An organic radical with 11 nuclei, in a field

An electron spin 1/2 has H = 400 Sᶻ + Σ A S·I (model values, MHz) with 1 × ¹³C (I = 1/2, A = 12), 4 × ¹⁹F (I = 1/2, A = −5), 4 × ²H (I = 1, A = −10) and 2 × ²H (I = 1, A = −60). Bound the lowest energy E at M = Sᶻ + Σ Iᶻ = −6, 0 and 3.

Bounds are rounded outwards (lower ones down, upper ones up), and the pieces' minima and the coefficients in Hψ/ψ are rounded down. Gains and percentages come from the printed bounds.

A star of bonds has no sign problem, so by Perron–Frobenius each group's total spin K is maximal in the lowest state, K = (1/2, 2, 4, 2). Give each a piece A S·K + βSᶻ − μm, with m = Sᶻ + Kᶻ. These sum to H − μM if Σβ = 400 + 3μ, and then E ≥ μM + the sum of their minima. Their lower Breit–Rabi levels are −A/4 − μm − ½√(A²(K+½)² + 2Aβm + β²), or AK/2 ± β/2 − μm in the stretched states m = ±(K+½). With μ = 0, β = (400, 0, 0, 0) gives E ≥ −203.090 − 5.000 − 20.000 − 60.000 = −288.09 at every M.

Barta's bound is E ≥ min Hψ/ψ for any ψ > 0, with the off-diagonal elements made negative. View a group as 2K qubits with n up, and take ψ = Π zⁿ. To the diagonal energy, flip-flops add −Σ|A|z(2K − n)/2 with the electron up, and −Σ|A|n/(2z) with it down.

M = −6. The basis state Sᶻ = −1/2, Kᶻ = (1/2, 0, −4, −2) gives E ≤ −(400 + 12×1/2 + 10×4 + 60×2)/2 = −283. With μ = 2.426 the minima are:
  A = 12, β = 179, at m = 0: −3 − ½√(12² + 179²) ≥ −92.701
  A = −5, β = 175, at m = −1/2: 1.25 + 1.213 − ½√(12.5² + 875 + 175²) ≥ −86.499
  A = −10, β = 40.278, at m = −9/2 (stretched): −20 − 20.139 + 10.917 ≥ −29.222
  A = −60, β = 13, at m = −5/2 (stretched): −60 − 6.5 + 6.065 ≥ −60.435
So E ≥ −92.701 − 86.499 − 29.222 − 60.435 − 14.556 = −283.413. With z = (28, 19.6, 1.9, 1.09), Hψ/ψ is at least:
  electron up, Σn = 2: −288.8 + 174n₁ + 46.5n₂ + 4.5n₃ + 2.7n₄, least at (0, 0, 0, 2): −283.4
  electron down, Σn = 3: −282 − 6.215n₁ + 2.372n₂ + 2.368n₃ + 2.477n₄, least at (1, 0, 2, 0): −283.479
So E ≥ −283.479 by Barta. Diagonalizing 25 states certifies [−283.18708, −283.18707], with ⟨Kᶻ⟩ ≈ (0.50, −0.01, −3.99, −2.00).

M = 0. The basis state Sᶻ = −1/2, Kᶻ = (1/2, 2, 0, −2) gives E ≤ −(400 + 12×1/2 − 5×2 + 60×2)/2 = −258. With μ = 4.74 the minima are:
  A = 12, β = 71, at m = 0: −3 − ½√(12² + 71²) ≥ −39.004
  A = −5, β = 67, at m = 3/2: 1.25 − 7.11 − ½√(12.5² − 1005 + 67²) ≥ −36.028
  A = −10, β = 249, at m = −3/2: 2.5 + 7.11 − ½√(45² + 7470 + 249²) ≥ −124.084
  A = −60, β = 27.22, at m = −3/2: 15 + 7.11 − ½√(150² + 4899.6 + 27.22²) ≥ −61.766
So E ≥ −39.004 − 36.028 − 124.084 − 61.766 = −260.882. With z = (10.88, 16.41, 8.705, 1.173), Hψ/ψ is at least:
  electron up, Σn = 8: −436.34 + 71.28n₁ + 38.525n₂ + 38.525n₃ + 5.19n₄, least at (0, 4, 0, 4): −261.48
  electron down, Σn = 9: −282 − 6.552n₁ + 2.347n₂ + 4.425n₃ + 4.424n₄, least at (1, 4, 0, 4): −261.468
So E ≥ −261.48 by Barta. Diagonalizing 98 states certifies [−259.5177, −259.5176], with ⟨Kᶻ⟩ ≈ (0.50, 1.98, −0.01, −1.98).

M = 3. The basis state Sᶻ = −1/2, Kᶻ = (1/2, 2, 3, −2) gives E ≤ −(400 + 12×1/2 − 5×2 − 10×3 + 60×2)/2 = −243. With μ = 5.4 the minima are:
  A = 12, β = 71, at m = 0: −3 − ½√(12² + 71²) ≥ −39.004
  A = −5, β = 66.2, at m = 3/2: 1.25 − 8.1 − ½√(12.5² − 993 + 66.2²) ≥ −36.623
  A = −10, β = 247, at m = 5/2: 2.5 − 13.5 − ½√(45² − 12350 + 247²) ≥ −123.566
  A = −60, β = 32, at m = −5/2 (stretched): −60 − 16 + 13.5 ≥ −62.500
So E ≥ −39.004 − 36.623 − 123.566 − 62.500 + 16.2 = −245.493. With z = (10.15, 24.82, 12.91, 1.182), Hψ/ψ is at least:
  electron up, Σn = 11: −685.34 + 66.9n₁ + 59.55n₂ + 59.55n₃ + 5.46n₄, least at (0, 4, 3, 4): −246.65
  electron down, Σn = 12: −282 − 6.592n₁ + 2.399n₂ + 4.612n₃ + 4.619n₄, least at (1, 4, 7, 0): −246.712
So E ≥ −246.712 by Barta. Diagonalizing 75 states certifies [−244.196, −244.195], with ⟨Kᶻ⟩ ≈ (0.50, 1.99, 2.98, −1.98).

Each bound's distance from the upper end of E's enclosure, relative to that end's gain below the basis state. The last two bounds optimize a log ψ that is quadratic in the n's:
M | gain | pieces | Barta | quadratic, lower | quadratic, upper
−6 | 0.18707 | 121% | 156% | −283.1957 (4.6%) | −283.18646 (0.33%)
0 | 1.5176 | 90% | 129% | −259.64 (8.1%) | −259.5103 (0.48%)
3 | 1.195 | 109% | 211% | −244.254 (4.9%) | −244.185 (0.84%)